A sum of squares for the cluster model in a field on a square with a triangular roof

Each site has a spin ½ with Pauli matrices X, Y, Z, and a string is a product of these. Enclose the lowest eigenvalue E₀ of
  (a) H = −2X₁Z₂Z₄Z₅ − 2Z₁X₂Z₃Z₅ − 2Z₂X₃Z₄ − 2Z₁Z₃X₄ − 2Z₁Z₂X₅ − Y₁ − Y₂ − Y₃ − Y₄ − Y₅
  (b) H = −4X₁Z₂Z₄Z₅ − 4Z₁X₂Z₃Z₅ − 4Z₂X₃Z₄ − 4Z₁Z₃X₄ − 4Z₁Z₂X₅ − 3X₁ − 3X₂ − 3X₃ − 3X₄ − 3X₅

Bounds are rounded outwards (lower ones down, upper ones up). Unless stated otherwise, percentages come from the rounded numbers as printed.

(a) Giving each term its own lowest eigenvalue, E₀ ≥ −15. The aim is to write the energy as a constant plus squares A†A, whose means cannot be negative. H is unchanged by the site permutation (1 2)(3 4). Average the ground state over the group that this generates, and write ≃ between operators that then have equal means. Then H ≃ −4Z₁X₂Z₃Z₅ − 4Z₁Z₃X₄ − 2Z₁Z₂X₅ − 2Y₁ − 2Y₃ − Y₅. In A†A, two strings with real coefficients leave a cross term only if they commute, and a relative factor i reverses that. Take
  A₁ = 10 − 10Z₁Z₃X₄ − Z₄ + 4iZ₁Z₃Z₄ − iX₁Z₂X₅ − 2iX₁X₂Z₃Z₅
    A₁†A₁ = 222 − 200Z₁Z₃X₄ − 20Z₄ − 80Y₄ − 20Y₁Z₂Z₃X₄X₅ − 40Y₁X₂X₄Z₅ + 4Y₂Z₃Y₅ ≃ 222 − 200Z₁Z₃X₄ − 20Z₃ − 80Y₃ − 20Y₁Z₂Z₃X₄X₅ − 40X₁Y₂X₃Z₅ + 4Y₁Z₄Y₅
  A₂ = 6 − 4Z₁X₂Z₃Z₅ − 2Z₁Z₂X₅ − 2Y₁ − Y₅ + iX₁Z₃X₄
    A₂†A₂ = 62 − 48Z₁X₂Z₃Z₅ − 24Z₁Z₂X₅ − 24Y₁ − 12Y₅ + 16Y₂Z₃Y₅ + 8Y₁X₂X₄Z₅ + 4Y₁Z₂Z₃X₄X₅ + 4Y₁Y₅ − 4Z₁Z₃X₄ ≃ 62 − 48Z₁X₂Z₃Z₅ − 24Z₁Z₂X₅ − 24Y₁ − 12Y₅ + 16Y₁Z₄Y₅ + 8X₁Y₂X₃Z₅ + 4Y₁Z₂Z₃X₄X₅ + 4Y₁Y₅ − 4Z₁Z₃X₄
  A₃ = 10Z₁X₂Z₃Z₅ − 10Z₁Z₂X₅ + 6iZ₁X₂X₃Z₅ + 3Z₁X₂Z₅
    A₃†A₃ = 245 − 200Y₂Z₃Y₅ − 120Y₃ + 60Z₃ − 60Y₂Y₅ ≃ 245 − 200Y₁Z₄Y₅ − 120Y₃ + 60Z₃ − 60Y₁Y₅
Let W = 3A₁†A₁ + 15A₂†A₂ + A₃†A₃, and compare it with the energy term by term:
operator | coefficient in W | in 180H
Z₁X₂Z₃Z₅ | 15·(−48) = −720 | −720
Z₁Z₃X₄ | 3·(−200) + 15·(−4) = −660 | −720
Z₁Z₂X₅ | 15·(−24) = −360 | −360
Y₁ | 15·(−24) = −360 | −360
Y₃ | 3·(−80) − 120 = −360 | −360
Y₅ | 15·(−12) = −180 | −180
Z₃ | 3·(−20) + 60 = 0 | 0
Y₁Z₂Z₃X₄X₅ | 3·(−20) + 15·4 = 0 | 0
X₁Y₂X₃Z₅ | 3·(−40) + 15·8 = 0 | 0
Y₁Z₄Y₅ | 3·4 + 15·16 − 200 = 52 | 0
Y₁Y₅ | 15·4 − 60 = 0 | 0
1 | 3·222 + 15·62 + 245 = 1841 | 0
So 180H ≃ W − 1841 − 60Z₁Z₃X₄ − 52Y₁Z₄Y₅. As ⟨W⟩ ≥ 0 and no string's mean exceeds 1 in size, E₀ ≥ (−1841 − 60 − 52)/180 = −10.85.

For an upper bound, take the state with Z₁Z₃X₄ = Z₂X₃Z₄ = Z₁Z₂X₅ = Z₁X₂Z₃Z₅ = X₁Z₂Z₄Z₅ = 1. Only products of the fixed strings have nonzero means, so ⟨Y₁⟩ = ⟨Y₂⟩ = ⟨Y₃⟩ = ⟨Y₄⟩ = ⟨Y₅⟩ = 0. This gives ⟨H⟩ = −2 − 2 − 2 − 2 − 2 = −10.

Hence −10.85 ≤ E₀ ≤ −10, a gap of 8.5% of the trial energy's depth below the spectrum's mean (at 0). Numerically (uncertified) E₀ ≈ −10.3941, so the lower bound has 54% of the slack. Of the unrounded lower bound's slack in the ground state, in shares rounded to add up, the squares in turn hold 41%, 22%, 33%, and the leftover terms 4%.

(b) Term by term, E₀ ≥ −35. Average as before. Then H ≃ −8Z₁X₂Z₃Z₅ − 8Z₁Z₃X₄ − 4Z₁Z₂X₅ − 6X₁ − 6X₃ − 3X₅. Take
  A₁ = 6 − 2Z₁X₂Z₃Z₅ − 3X₅ − 3X₂X₄Z₅
    A₁² = 58 − 24Z₁X₂Z₃Z₅ − 36X₅ − 36X₂X₄Z₅ + 12Z₁Z₃X₄ ≃ 58 − 24Z₁X₂Z₃Z₅ − 36X₅ − 36X₁X₃Z₅ + 12Z₁Z₃X₄
  A₂ = 2Z₂X₃Z₄ − X₁Z₂Z₄ − 2Z₁X₃Z₄X₅
    A₂² = 9 − 4X₁X₃ − 8Z₁Z₂X₅
  A₃ = 6 − 2X₁Z₂Z₄Z₅ − 3Z₂X₃Z₄ − 2X₂ − 2X₄
    A₃² = 57 − 24X₁Z₂Z₄Z₅ − 36Z₂X₃Z₄ − 24X₂ − 24X₄ + 12X₁X₃Z₅ + 8X₂X₄ ≃ 57 − 24Z₁X₂Z₃Z₅ − 36Z₁Z₃X₄ − 24X₁ − 24X₃ + 12X₁X₃Z₅ + 8X₁X₃
Let W = A₁² + 6A₂² + 3A₃²:
operator | in W | in 12H
Z₁X₂Z₃Z₅ | −24 + 3·(−24) = −96 | −96
Z₁Z₃X₄ | 12 + 3·(−36) = −96 | −96
Z₁Z₂X₅ | 6·(−8) = −48 | −48
X₁ | 3·(−24) = −72 | −72
X₃ | 3·(−24) = −72 | −72
X₅ | −36 | −36
X₁X₃Z₅ | −36 + 3·12 = 0 | 0
X₁X₃ | 6·(−4) + 3·8 = 0 | 0
1 | 58 + 6·9 + 3·57 = 283 | 0
So 12H ≃ W − 283. As ⟨W⟩ ≥ 0, E₀ ≥ −283/12 ≥ −23.5834.

For an upper bound, start from the state with Z₁Z₃X₄ = Z₂X₃Z₄ = Z₁Z₂X₅ = Z₁X₂Z₃Z₅ = X₁Z₂Z₄Z₅ = 1. With c = cos θ and s = sin θ, U = exp(iθG/2) has U†PU = cP + i·sPG if P anticommutes with G. Apply U in turn for
  G = Z₂X₃Y₄, c₁ = 12/13, s₁ = −5/13
  G = Z₁X₂Z₃Y₅, c₂ = 12/13, s₂ = −5/13
  G = Z₁Y₃X₄, c₃ = 12/13, s₃ = −5/13
  G = Z₁Y₂X₅, c₄ = 24/25, s₄ = −7/25
Only products of the fixed strings have nonzero means in the starting state, so ⟨X₁Z₂Z₄Z₅⟩ = c₁c₂c₄ = 3456/4225, ⟨Z₁X₂Z₃Z₅⟩ = c₂c₃ = 144/169, ⟨Z₂X₃Z₄⟩ = c₁c₄ = 288/325, ⟨Z₁Z₃X₄⟩ = c₃ = 12/13, ⟨Z₁Z₂X₅⟩ = c₄ = 24/25, ⟨X₁⟩ = −s₁s₃s₄ = 7/169, ⟨X₂⟩ = −s₄ = 7/25, ⟨X₃⟩ = −s₃ = 5/13, ⟨X₄⟩ = −s₁ = 5/13, ⟨X₅⟩ = −s₂ = 5/13. This gives ⟨H⟩ = −4·(3456/4225) − 4·(144/169) − 4·(288/325) − 4·(12/13) − 4·(24/25) − 3·(7/169) − 3·(7/25) − 3·(5/13) − 3·(5/13) − 3·(5/13) ≤ −22.1829.

Hence −23.5834 ≤ E₀ ≤ −22.1829, a gap of 6.3% of the trial energy's depth below the spectrum's mean (at 0). Numerically E₀ ≈ −22.9452, so the upper bound has 54% of the slack. The squares hold 21%, 31%, 48%.